Weighted clusters for the SU(5) Heisenberg model on the ruby lattice, J = (0.6, 1)

SU(5) spins, each with five colours, sit on the infinite ruby lattice (3.4.6.4). Its 2D cell has six sites (A1 to A6), and A4(0,1) is A4 shifted by (0,1) cells. Each cell's twelve bonds form two symmetry classes:
class 1, J₁ = 0.6: A1–A3, A1–A6, A2–A4, A2–A5, A3–A6, A4–A5 (making triangles)
class 2, J₂ = 1: A1–A2, A1–A4(0,1), A2–A3(−1,0), A3–A5(0,1), A4–A6(−1,0), A5–A6 (making hexagons)
H = Σ J Pᵢⱼ counts each bond once. Pᵢⱼ swaps two sites' colours. Bound the ground-state energy per site, e.

Bounds are rounded outwards (lower ones down, upper ones up), and a tiny safety margin can shift even round values. Gaps and percentages come from the printed numbers.

Let p₁, p₂ be the means of ⟨P⟩ over each class. Then e = 0.6 p₁ + p₂. The contents of Young diagrams with at most five rows show p₁ ≥ −1 on a bond and p₂ ≥ −1 on a bond. Multiplying by 0.6 and 1 and summing gives e ≥ −1.6000.

Any state bounds e from above. These repeat a unit along the given cell vectors, perhaps with commuting or disjoint gates on top, so that interval arithmetic can evaluate them on the infinite lattice.
optimized unit | repeated by | e ≤
six unentangled spins | (1,0) (0,1) | 10⁻⁶
three 6-site clusters | (1,1) (1,−2) | −0.7198
three 6-site clusters joined by six 2-site gates | (1,1) (1,−2) | −0.7308

For Anderson's cluster bound, spread one cell's total couplings, 3.6 for p₁ and 6 for p₂, over the matching terms in a cluster, to make an operator W. Averaged over its symmetry copies, ⟨W⟩ = 6e in the ground state, so e ≥ λ/6 for its lowest eigenvalue λ. The weights can be tuned, and other terms added with weights that cancel over equivalent places, since neither changes that average. These are four of 20 clusters tried with tuned weights, each the best trade-off of bound and simplicity in its size range, except II, picked as a weaker contrast:
I, a square with two of its six neighbours: A1, A2, A5, A6, A3(−1,0), A3(0,−1)
II, a class-2 bond with two of its six neighbours and two further sites: A1, A2, A3, A4, A1(0,−1), A2(1,0)
III, a class-2 bond with its six neighbours: A1, A2, A5, A6, A3, A4, A3(−1,0), A4(0,1)
IV, a class-1 triangle with its six neighbours: A1, A3, A6, A2, A5, A2(1,0), A4(1,0), A4(0,1), A5(0,1)

The table has certified lower bounds on e, with the number of free weights in brackets. The gap is from a row's best bound to the best trial state's energy, relative to 1.0508, that state's depth below the infinite-temperature energy 0.32.
cluster | sites | bonds by class | equal weights | tuned weights | added pair terms | added three-site terms | gap | seconds
I | 6 | 2+4 | −1.4251 | −1.3765 (2) | none free | −1.3765 (3) | 61% | 0.3
II | 6 | 2+3 | −1.5155 | −1.5114 (1) | −1.5114 (2) | −1.5114 (4) | 74% | 0.3
III | 8 | 6+4 | −1.2406 | −1.1936 (4) | −1.1594 (7) | not run | 41% | 0.6
IV | 9 | 6+6 | −1.2183 | −1.1383 (1) | none free | not run | 39% | 0.8
On IV, tuned weights close 16% of the gap from −1.2183 and added pair terms none.

Number the sites of IV from 1 to 9. Each row's terms share its weight evenly.
for | terms | equal weight | mean in a ground state of that W | tuned weight
p₁ | 1–2, 1–3, 2–3 | 1.8 | −0.264 | 3.3
p₁ | 4–5, 6–7, 8–9 | 1.8 | −0.798 | 0.3
p₂ | 1–4, 1–8, 2–6, 2–9, 3–5, 3–7 | 6 | −0.900 | 6
Equal weights let p₁ be −0.798 on 4–5 but −0.264 on the equivalent 1–2. Tuning gives these two terms the weights 0.10 and 1.1, and both means become −0.428 in a mixture of the tuned W's lowest states. For the Young diagrams [2,2,2,2,1], [3,3,1,1,1], [3,2,2,1,1], [4,2,1,1,1], [3,2,2,2], W's lowest levels are −6.8297, −6.7839, −6.7298, −6.5131, −6.1334, and no other sector goes below the least of them. With these rounded weights, interval Cholesky factorization proves W ≥ −6.8297, so e ≥ −1.1383.

So −1.1383 ≤ e ≤ −0.7308, which is 0.7308 to 1.1383 below the unentangled state's 0.
uncertified mean | optimum of cluster IV | best trial state | difference × coefficient in e
p₁ | −0.4283 | 0.1257 | 0.3324
p₂ | −0.8812 | −0.8062 | 0.0750
The last column adds up to 0.4074, which differs from cluster IV's gap of 0.4075 owing to rounding.

Retuning cluster I, without added terms, at other values of J₁ gives these bounds, beside its uncertified means:
J₁ | e ≥ | p₁ | p₂
0 | −1.0001 | 0.04 | −1.00
0.2 | −1.0822 | −0.51 | −0.98
0.4 | −1.2085 | −0.75 | −0.91
0.8 | −1.5639 | −0.96 | −0.80
1 | −1.7584 | −0.98 | −0.78
1.4 | −2.1539 | −0.99 | −0.76
Used as a trial state at another J₁, the original ground state has energy e + (p₁)(J₁ − 0.6), which can't be below that row's bound. Since e ≤ −0.7308, J₁ = 0 gives p₁ ≤ (−1.0001 + 0.7308)/(−0.6) ≤ 0.449.